A four-state model of the C3–C4 spin correlation in 2-hydroxyfuran, bounded by hand

2-Hydroxyfuran, C₄H₄O₂, is the planar ring O–C(OH)–CH–CH–CH, numbered 1 to 5 in that order, with O6 on C2. The ring atoms lie on a circle in the yz plane, with z pointing from its centre to O1 and numbers increasing from +z towards +y, and outside bonds are radial (120° angles within substituents, O–H turned towards the next ring atom). It has O1–C2 = 1.32, C2–C3 = 1.39, C3–C4 = 1.43, C4–C5 = 1.37, C5–O1 = 1.36, C2–O6 = 1.33, O–H = 0.97 and C–H = 1.09 Å. Take the Coulomb Hamiltonian Ĥ of 8 π electrons (36 more are frozen) in 6 orbitals: π₁² π₂² π₃² π₄² of Hartree–Fock (RHF) in cc-pVDZ, and the 2 virtual π combinations closest to the STO-3G space. A is the C3–C4 spin correlation, the scalar product of the π spins on the two atoms. Atomic orbitals are the valence STO-3G functions, projected on the active orbitals and Löwdin-orthogonalized.

Keep only the RHF determinant Φ and the normalized parts π₄² → π₅² of ĤΦ, π₄ → π₆ of AΦ and π₃ π₄ → π₅ π₆ of ĤΦ. In that order, rounding defines a finite model. With rows separated by semicolons, the energy above Φ's, in 0.01 Eh, is
H = [0, 7, 0, 9; 7, 62, −8, −10; 0, −8, 45, 5; 9, −10, 5, 86],
and A = −0.0876 + 0.01B, with
B = [0, 2, 12, 4; 2, −26, 5, −12; 12, 5, −1, −6; 4, −12, −6, 1].
Enclose ⟨B⟩ in the lowest eigenvector ψ of H, whose eigenvalue is E₀. Bounds are rounded outwards.

The bounds on s² and 2sΔ, and the second proof's energy U, are rounded up before they are used. Widths and the percentage come from the printed numbers.

Without its first row and column, H has Gershgorin discs that start at 62 − 8 − 10 = 44, 45 − 8 − 5 = 32 and 86 − 10 − 5 = 71. By interlacing, its second eigenvalue is at least β = 32. The discs of B give −45 ≤ B ≤ 23. A trial vector with mean energy U and variance σ² is within an angle of ψ whose sine s obeys s² ≤ σ²/(σ² + (β − U)²). If B has mean b and variance Δ² in it, splitting ψ along and across it gives b − 2sΔ − s²(b + 45) ≤ ⟨B⟩ ≤ b + 2sΔ + s²(23 − b).

Φ itself has U = b = 0, σ² = 7² + 9² = 130 and Δ² = 2² + 12² + 4² = 164. So s² ≤ 130/(130 + 32²) ≈ 0.113, 2sΔ ≤ 8.61, and ⟨B⟩ lies in [−14, 12].

First-order perturbation theory gives (1, −7/62, 0/45, −9/86), and 20 times that rounds to v = (20, −2, 0, −2). Then v·v = 408, Hv = (−32, 36, 6, 28) and Bv = (−12, 116, 242, 102), so U = −768/408 ≈ −1.88235, σ² = 3140/408 − U² ≈ 4.1528, b = −676/408 ≈ −1.657 and Δ² = 82568/408 − b² ≈ 199.6. So s² ≤ 4.1528/(4.1528 + 33.882²) ≈ 0.00361, 2sΔ ≤ 1.70, and ⟨B⟩ lies in [−3.6, 0.2].

Correcting each entry but the first by its residual over H_ii − U gives (20, −2 − 32.2/63.9, −6/46.9, −2 − 24.2/87.9), and 5 times that rounds to v = (100, −13, −1, −11). Then v·v = 10291, Hv = (−190, 12, 4, 79) and Bv = (−82, 665, 1202, 551), so U = −20029/10291 ≈ −1.946264, σ² = 42501/10291 − U² ≈ 0.34198, b = −24108/10291 ≈ −2.343 and Δ² = 2197354/10291 − b² ≈ 208.0. So s² ≤ 0.34198/(0.34198 + 33.946²) ≈ 0.000297, 2sΔ ≤ 0.498, and ⟨B⟩ lies in [−2.9, −1.8].

A second proof needs no gap. If H + λB − L is positive, its mean in ψ gives λ⟨B⟩ ≥ L − E₀ ≥ L − U, with U = −1.9462 from the last v. Each L is just under the lowest eigenvalue of H + λB, found numerically, at the best of 12 round λ of each sign. For λ = 0.02 and L = −1.9995 that matrix is [1.9995, 7.04, 0.24, 9.08; 7.04, 63.4795, −7.9, −10.24; 0.24, −7.9, 46.9795, 4.88; 9.08, −10.24, 4.88, 88.0195]. Eliminating from the last row up, exactly but shown rounded, leaves [1.06282, 8.09635, −0.26342; 8.09635, 62.2882, −7.33227; −0.26342, −7.33227, 46.70894], then [1.06133, 8.055; 8.055, 61.1372], and finally 1.06133 − 8.055²/61.1372 ≈ 6×10⁻⁵. All pivots are positive, so ⟨B⟩ ≥ (−1.9995 + 1.9462)/0.02 = −2.665.

For λ = −0.02 and L = −1.9042 that matrix is [1.9042, 6.96, −0.24, 8.92; 6.96, 64.4242, −8.1, −9.76; −0.24, −8.1, 46.9242, 5.12; 8.92, −9.76, 5.12, 87.8842]. Eliminating from the last row up, exactly but shown rounded, leaves [0.99884, 7.95061, −0.75967; 7.95061, 63.3403, −7.5314; −0.75967, −7.5314, 46.62592], then [0.98647, 7.82791; 7.82791, 62.12377], and finally 0.98647 − 7.82791²/62.12377 ≈ 0.0001. All pivots are positive, so ⟨B⟩ ≤ (−1.9042 + 1.9462)/(−0.02) = −2.1.

The second proof's interval is 1.9 times narrower than the first proof's best. Together they put ⟨B⟩ in [−2.665, −2.1], and this model's ⟨A⟩ in [−0.11425, −0.1086]. Diagonalization (uncertified) gives E₀ = −1.9500, a second eigenvalue of 41.9 against β = 32, and ⟨B⟩ = −2.384, of whose size the width is 24%. With all ¹A′ states of these orbitals, ⟨A⟩ would be −0.120; the bounds cover neither the truncation nor the rounding.